Certified bond orders and charges of a nine-site piece of the triangular lattice in the Hubbard model

The sites, with one orbital each, lie on a triangular grid:

 1   2
   3   4   5
 6   7   8
   9

The 15 nearest-neighbour bonds are 1–2–3–4–5, 6–7–8, 1–3, 2–4, 3–6, 3–7, 4–7, 4–8, 5–8, 6–9 and 7–9. The Hamiltonian is H = −t Σ hᵢⱼ + Σ εᵢnᵢ + U Σ nᵢ↑nᵢ↓, where hᵢⱼ = Σσ (c†ᵢσ cⱼσ + h.c.) hops along a bond. Here t = 1 and U = 6, so energies are in units of t. The site energy εᵢ is 1 on sites 3, 4 and 7, and 0 elsewhere.

Consider the lowest state of this finite lattice model with six electrons and total spin S = Sᶻ = 0, or the equal mixture if there are several. We bound its expectation values of 12 local operators X, such as h₁₂, n₂, n₃↑n₃↓ and S₁·S₂. A bond's order is ⟨hᵢⱼ⟩/2.

Bounds are rounded outwards (lower ones down, upper ones up). Ratios and percentages come from the printed numbers.

The one-electron levels are −3.182, −1.461 (twice), 0.594, 0.761 (twice), 1.588 and 2.700 (twice), so six free electrons close a shell below a gap of 2.055. A Lanczos vector of spin 0 over 7056 determinants shows that the lowest singlet has ⟨H⟩ ≤ −8.6299, against −6.8295 for the best determinant found, a correlation energy of 1.8004. So that singlet's ⟨X⟩ lies between the least and greatest values over all moments that obey its ceiling on ⟨H⟩, make ⟨A†B⟩ a positive semidefinite matrix, and have ⟨A†Z⟩ = 0 for Z = Σnᵢ − 6 and the total Sᶻ and S⁺. They are also invariant under spin rotations and the three permutations of the sites that preserve H. A and B run over 1, cᵢσ, nᵢ, nᵢ↑nᵢ↓, cᵢ↑cᵢ↓ and the spins Sᵢ and the families below, together with adjoints, spin-rotated images and i ↔ j.

level | added | moments | ⟨H⟩ ≥ | room under the ceiling | room/correlation energy | seconds for all X
1 | nᵢ↓cᵢ↑ on the 9 sites | 126 | −9.0970 | 0.4671 | 26% | 0.8
2 | Sᶻᵢcⱼ↑ + S⁻ᵢcⱼ↓ on the 15 bonds; Sᶻᵢcₖ↑ + S⁻ᵢcₖ↓ on the 15 pairs i, k two bonds apart | 827 | −8.7329 | 0.1030 | 5.7% | 20
3 | S⁺ᵢcⱼ↓ on the 15 bonds; c†ᵢσ cⱼσ′ and cᵢσ cⱼσ′ on the 15 bonds; Sᶻᵢ(nⱼ↓ − ½)cⱼ↑ + S⁻ᵢ(nⱼ↑ − ½)cⱼ↓ on the 15 bonds | 1667 | −8.6714 | 0.0415 | 2.3% | 100
4 | stationarity conditions, ⟨[H, A†B]⟩ = 0, true of any eigenstate, for A and B of the form cᵢ↑ or nᵢ↓cᵢ↑ | 1692 | −8.6705 | 0.0406 | 2.3% | 130

Each end of each interval on ⟨X⟩ has its own verified certificate.

X | free electrons | level 1 | level 2 | level 3 | level 4 | symmetry-averaged trial state
h₁₂ | 1.452 | [0.70, 1.44] | [0.97, 1.27] | [1.028, 1.214] | [1.077, 1.162] | 1.133
h₁₃ | 0.949 | [0.36, 1.19] | [0.71, 1.03] | [0.789, 0.983] | [0.832, 0.940] | 0.896
h₂₃ | 1.044 | [0.51, 1.19] | [0.78, 1.07] | [0.839, 1.016] | [0.883, 0.973] | 0.937
h₂₄ | 0.612 | [0.20, 1.00] | [0.39, 0.73] | [0.448, 0.662] | [0.495, 0.611] | 0.538
h₃₄ | 0.512 | [0.16, 0.92] | [0.36, 0.69] | [0.416, 0.620] | [0.461, 0.568] | 0.514
h₁₂ − h₃₄ | 0.940 | [0.06, 1.05] | [0.37, 0.83] | [0.459, 0.750] | [0.535, 0.682] | 0.619
n₂ | 0.805 | [0.49, 0.92] | [0.639, 0.825] | [0.680, 0.796] | [0.709, 0.765] | 0.743
n₃ | 0.501 | [0.35, 0.74] | [0.441, 0.618] | [0.469, 0.582] | [0.501, 0.555] | 0.522
n₂↑n₂↓ | 0.162 | [0.000, 0.098] | [0.018, 0.069] | [0.0269, 0.0591] | [0.0375, 0.0460] | 0.0426
n₃↑n₃↓ | 0.063 | [0.000, 0.071] | [0.011, 0.049] | [0.0174, 0.0408] | [0.0241, 0.0327] | 0.0285
S₁·S₂ | −0.198 | [−0.58, 0.58] | [−0.382, −0.215] | [−0.355, −0.262] | [−0.338, −0.273] | −0.315
S₃·S₄ | −0.025 | [−0.25, 0.50] | [−0.084, 0.011] | [−0.061, −0.009] | [−0.057, −0.011] | −0.033

Level 1 proves that ⟨h₁₂⟩ > ⟨h₃₄⟩. Level 2 proves that the interaction lowers ⟨n₃↑n₃↓⟩ and that the interaction lowers ⟨S₁·S₂⟩. Subtracting level 4's intervals of h₁₂ and h₃₄ would give [0.509, 0.701], 1.31 times as wide as bounding the difference itself. Stationarity narrows the intervals by 12% for S₃·S₄ up to 74% for n₂↑n₂↓.

A worse trial state raises the ceiling. At level 3 the interval for h₃₄ then grows like this:

ceiling raised by | room | interval | width/√room
0 | 0.0415 | [0.416, 0.620] | 1.0
0.04 | 0.0815 | [0.374, 0.659] | 1.0
0.1 | 0.1415 | [0.327, 0.702] | 1.0
0.6 | 0.6415 | [0.105, 0.894] | 0.99

From the first row to the third, the width goes as the room to the power 0.50, near the ½ expected if the least energy at fixed ⟨X⟩ is quadratic in ⟨X⟩.